Moment hierarchy for the spin-1/2 Heisenberg model on the anisotropic triangular lattice, J = (0.4, 1)

Spins 1/2 sit on the infinite anisotropic triangular lattice. Its 2D cell has one site (A), and A(0,1) is A shifted by (0,1) cells. Each cell's three bonds form two symmetry classes:
class 1, J₁ = 0.4: A–A(0,1), A–A(1,−1) (making a connected net)
class 2, J₂ = 1: A–A(1,0) (making chains)
H = Σ J Sᵢ·Sⱼ counts each bond once, with ħ = 1. Bound the ground-state energy per site, e.

Bounds and proved ranges are rounded outwards (lower ends down, upper ends up), and a tiny safety margin can shift even round values. Gaps and percentages come from the printed numbers.

Let c₁, c₂ be the means of ⟨S·S⟩ over each class. Then e = 0.8 c₁ + c₂. Squares give a first bound. Their four-spin terms cancel by S×S = iS, and an unbonded pair is given its extreme S·S.
Let S be A's spin, and L₁ the sum over A(0,1), A(0,−1), A(1,−1), A(−1,1) and L₂ the sum over A(1,0), A(−1,0). For U = −2.13 S − 0.13 L₁ − 0.5 L₂ + iS×(0.27 L₁ + L₂) and V = 1.06 + S·(0.27 L₁ + L₂),
  0 ≤ U†·U + V² = 4.526275 + 2.1333 S·L₁ + 6.51 S·L₂ + 0.071575 L₁² + 0.535 L₁·L₂ + L₂².
On average S·L₁ = 4c₁, S·L₂ = 2c₂, L₁² ≤ 5 + 4c₂, L₁·L₂ ≤ 1 + 4c₁ and L₂² ≤ 2, so 10.6732 c₁ + 13.3063 c₂ ≥ −7.41915.
Multiplying by 0.07495 gives e ≥ −0.55607 + R, with the remainder R = 0.00005 c₁ + 0.0027 c₂ (rounded away from zero). Since c₁ ≥ −3/4 and c₂ ≥ −3/4, R ≥ −0.00207. So e ≥ −0.5582.

Any state bounds e from above. These repeat a unit along the given cell vectors, perhaps with commuting or disjoint gates on top, so that interval arithmetic can evaluate them on the infinite lattice.
optimized unit | repeated by | e ≤
seven unentangled spins | (3,1) (1,−2) | −0.2697
seven spins with 21 commuting gates exp(−iθSᶻSᶻ), one a bond, in local axes | (3,1) (1,−2) | −0.4039
one 16-site cluster | (4,−4) (2,2) | −0.4263
one 16-site cluster joined by four 4-site gates | (4,−4) (2,2) | −0.4390

The matrix ⟨P†Q⟩ over any list of operators is positive semidefinite in every state. A ground state averaged over symmetries keeps its energy, so entries can be equated under translations and 4 point operations, and many vanish or coincide by spin symmetries and time reversal. Optimizing over the remaining entries, or moments, is a semidefinite program, whose dual certificate is verified in interval arithmetic. The list is centred on A, with 1 included, and reach is the sum of an operator's sites' distances from the centre, in bonds. For example, with A, A(0,1), A(1,0) as sites 0 to 2, the matrix's real part, summed over components, includes
P \ Q | S₀ | S₁ | S₂ | iS₀×S₁ | iS₀×S₂
S₀ | 3/4 | c₁ | c₂ | −c₁ | −c₂
S₁ | c₁ | 3/4 | c₁ | c₁ | 0
S₂ | c₂ | c₁ | 3/4 | 0 | c₂
iS₀×S₁ | −c₁ | c₁ | 0 | 3/8 − (1/2)c₁ | (1/2)c₁
iS₀×S₂ | −c₂ | 0 | c₂ | (1/2)c₁ | 3/8 − (1/2)c₂

rung | operators added (how many) | moments | e ≥ | relative gap to −0.4390 | uncertified c₁, c₂ | seconds
1 | Sᵢ to reach 1 (7) | 6 | −0.8101 | 85% | −0.15, −0.69 | <0.1
2 | Sᵢ to reach 4 (61) | 60 | −0.8101 | 85% | −0.15, −0.69 | <0.1
3 | Sᵢ·Sⱼ on bonds to reach 4 (42) | 124 | −0.6182 | 41% | −0.11, −0.53 | <0.1
4 | Sᵢ×Sⱼ on bonds to reach 5 (72) | 360 | −0.4908 | 12% | −0.06, −0.44 | 0.2
5 | rank-2 SᵢSⱼ on bonds to reach 4 (42) | 360 | −0.4908 | 12% | −0.06, −0.44 | 0.2
6 | products of spins two steps apart to reach 3 (135) | 1003 | −0.4827 | 10% | −0.05, −0.44 | 0.9
7 | three-spin products to reach 2 (60) | 1296 | −0.4745 | 8.1% | −0.04, −0.44 | 2
8 | Sᵢ to reach 7 (169); Sᵢ·Sⱼ on bonds to reach 12 (342); Sᵢ×Sⱼ on bonds to reach 6 (90); rank-2 SᵢSⱼ on bonds to reach 9 (210); three-spin products to reach 4 (276) | 6994 | −0.4685 | 6.7% | −0.04, −0.44 | 87
Rank 2 is the symmetric traceless part of the tensor product, and pairs two steps apart get all three products. Three-spin products live on connected triples, as Sᵢ(Sⱼ·Sₖ) and Sᵢ·(Sⱼ×Sₖ). The levels of a two-arm star require 2c₂ ≥ −1, but rungs 1, 2 and 3 have −1.38, −1.38 and −1.06. Rung 4 has −0.88.

Starting from rung 7's −0.4745, each group of operators is either dropped or extended by one shell, and the extensions' gains were used to choose rung 8:
operators | e ≥ if dropped | next reach (how many) | moments | e ≥ if extended
Sᵢ | −0.4900 | 5 (91) | 1581 | −0.4732
Sᵢ·Sⱼ on bonds | −0.4745 | 5 (72) | 1419 | −0.4745
Sᵢ×Sⱼ on bonds | −0.4926 | 6 (90) | 1439 | −0.4743
rank-2 SᵢSⱼ on bonds | −0.4745 | 5 (72) | 1419 | −0.4745
products of spins two steps apart | −0.4764 | 4 (261) | 1921 | −0.4740
three-spin products | −0.4827 | 3 (156) | 1648 | −0.4723
Dropping Sᵢ×Sⱼ on bonds costs most, 0.0181 or 51% of that rung's gap. Of the extensions that were run, that of three-spin products gains most, 0.0022 or 6.2% of that rung's gap. Adding Sᵢ·Sⱼ on bonds gained 0.1919 at first, but none of that is lost by dropping them now.

Rung 8 raises the −0.5582 worked out above to −0.4685, with a separate certificate that isn't printed. So −0.4685 ≤ e ≤ −0.4390, which is 0.1693 to 0.1988 below the unentangled state's −0.2697. Diagonalizing 18 sites with periods (4,−1) (2,−5) gives an uncertified −0.4711, which the lower bound rules out for the infinite lattice. Minimizing and maximizing a mean under rung 7 and e ≤ −0.4390 bounds it too.
symmetry-averaged mean | rung 8, uncertified | best trial state | proved range
c₁ | −0.040 | −0.016 | −0.123 to 0.019
c₂ | −0.437 | −0.426 | −0.459 to −0.341
S·S on A–A(1,1) (2 steps) | 0.060 | not run | −0.065 to 0.174
S·S on A–A(1,−2) (2 steps) | 0.074 | not run | −0.239 to 0.215
S·S on A–A(2,1) (3 steps) | −0.070 | not run | −0.264 to 0.141
S·S on A–A(1,2) (3 steps) | 0.053 | not run | ≥ −0.263
S·S on A–A(2,2) (4 steps) | −0.040 | not run | not run

At other values of J₁, rung 7 and a state with commuting gates, its repeating unit and angles chosen afresh for each row, give these bounds, beside the rung's uncertified means:
J₁ | e ≥ | e ≤ | relative gap | c₁ | c₂ | S·S on A–A(1,1)
−0.2 | −0.4623 | −0.4000 | 16% | 0.01 | −0.46 | −0.03
0 | −0.4590 | −0.4045 | 13% | 0.00 | −0.46 | 0.00
0.2 | −0.4629 | −0.4028 | 15% | −0.02 | −0.46 | 0.03
0.6 | −0.4968 | −0.4230 | 17% | −0.08 | −0.41 | 0.10
0.8 | −0.5369 | −0.4366 | 23% | −0.13 | −0.33 | 0.15
1.2 | −0.6976 | −0.5699 | 22% | −0.27 | −0.04 | 0.12